Stark shift of diiodosilane at 30 kV/cm

Treat diiodosilane (SMILES I[SiH2]I) as a rigid rotor with principal axes a, b and c, ignoring nuclear spin. Its calculated dipole (B3LYP/def2-SVPD) is 0.87 D along the b axis. With no angular momentum about the field, a state is a function of the field's direction n = (x, y, z) in the frame (a, b, c). In GHz, with its rounded rotational constants, a coupling of 0.5034 per D·kV/cm and L = −i n×∇ on the unit sphere,

H = 8.651 L_x² + 0.4703 L_y² + 0.4484 L_z² − 13.1y.

Bound its lowest eigenvalue E, and how well 30 kV/cm orients the dipole. All claims are about this model, not about experiment.

Bounds, including derived ones and any figure marked "at least", are rounded outwards (lower ones down, upper ones up). Gaps and percentages come from the printed bounds.

The field term alone gives E ≥ −13.1. To use the kinetic energy, take Barta's bound E ≥ min Hψ/ψ with ψ = exp(k·n). The linear part of this local energy is (9.0994k_y − 13.1)y, when k_x = k_z = 0, and the rest is −8.651(n×k)_x² − 0.4703(n×k)_y² − 0.4484(n×k)_z². Cancelling the linear part, with k ≈ (0, 1.44, 0), proves E ≥ −18.0, worse than before. The better choice k = (0, 0.7, 0) has

Hψ/ψ ≈ −6.73y − 0.22x² − 4.239z².

Add 4.24(x² + y² + z² − 1), which is zero, and complete the squares:

4.02x² + 4.24(y − 0.7937)² + 0.00101z² − 6.911.

Done in exact fractions, this gives E ≥ −6.92.

From above, k = (0, 1.1, 0) has |⟨n⟩| = coth 2|k| − 1/(2|k|) = 0.57031, with |k| = 1.1000, and energy (0.57031/1.1000)(4.5497·1.1² − 13.1·1.1). Hence E ≤ −4.61.

For a convergent ladder, keep the spherical harmonics up to J, and within the rest replace the field term by its minimum, −13.1. That lowers H and leaves only shell J + 1 coupled; higher shells lie above 0.4484(J + 2)(J + 3) − 13.1. At J = 0 the coupled levels solve E = −13.1²/[3(−4.00 − E)], the rest of shell 1 lies at −12.18 and −3.98, and the bound is the least of all these.

J | lower | Ritz (upper) | gap/|E| | time
0 | −13 | 0 | 257% | 7 ms
1 | −11.2 | −4.2 | 139% | 4 ms
2 | −8.6 | −4.9 | 73% | 5 ms
3 | −5.41 | −5.03 | 7.5% | 5 ms
4 | −5.0546 | −5.0520 | 0.051% | 7 ms
5 | −5.05334 | −5.05323 | 0.0022% | 8 ms
6 | −5.0532880 | −5.0532854 | 5.1×10⁻⁵% | 10 ms
7 | −5.0532872 | −5.0532870 | 4.0×10⁻⁶% | 10 ms

So the exponentials miss E by 37% from below and 8.8% from above, and the ladder passes them at J = 3 and J = 2. Second-order perturbation theory, −(13.1²/9.0994)/3 = −6.29, is too low by at least 1.2. Harmonic libration about the field, with quanta 3.428 and 15.06, gives half their sum less 13.1, or −3.856, too high by at least 1.1.

E is concave in the field, and its slope against the relative field is −13.1⟨cos⟩, for the angle between dipole and field. At 29.7 and 30.3 kV/cm it is at least −4.97145 and −5.13543, against at most −5.05328 midway. So (−4.97145 + 5.05328)/0.01 ≤ 13.1⟨cos⟩ ≤ (−5.05328 + 5.13543)/0.01, and for diiodosilane ⟨cos⟩ lies in [0.6246, 0.6271]. The next eigenvalue of this H, 0.9187 above E without a field, lies in [−2.408273, −2.408271] by the last row's matrices, which is 2.64501 to 2.64502 above it.

Gaps and ratios use the printed bounds unless stated. Intermediate decimals and uncertified values are each rounded from full precision, but the libration estimate uses the printed ones. The comparisons with E use the table's best bounds, which are tighter than the worked exponentials'.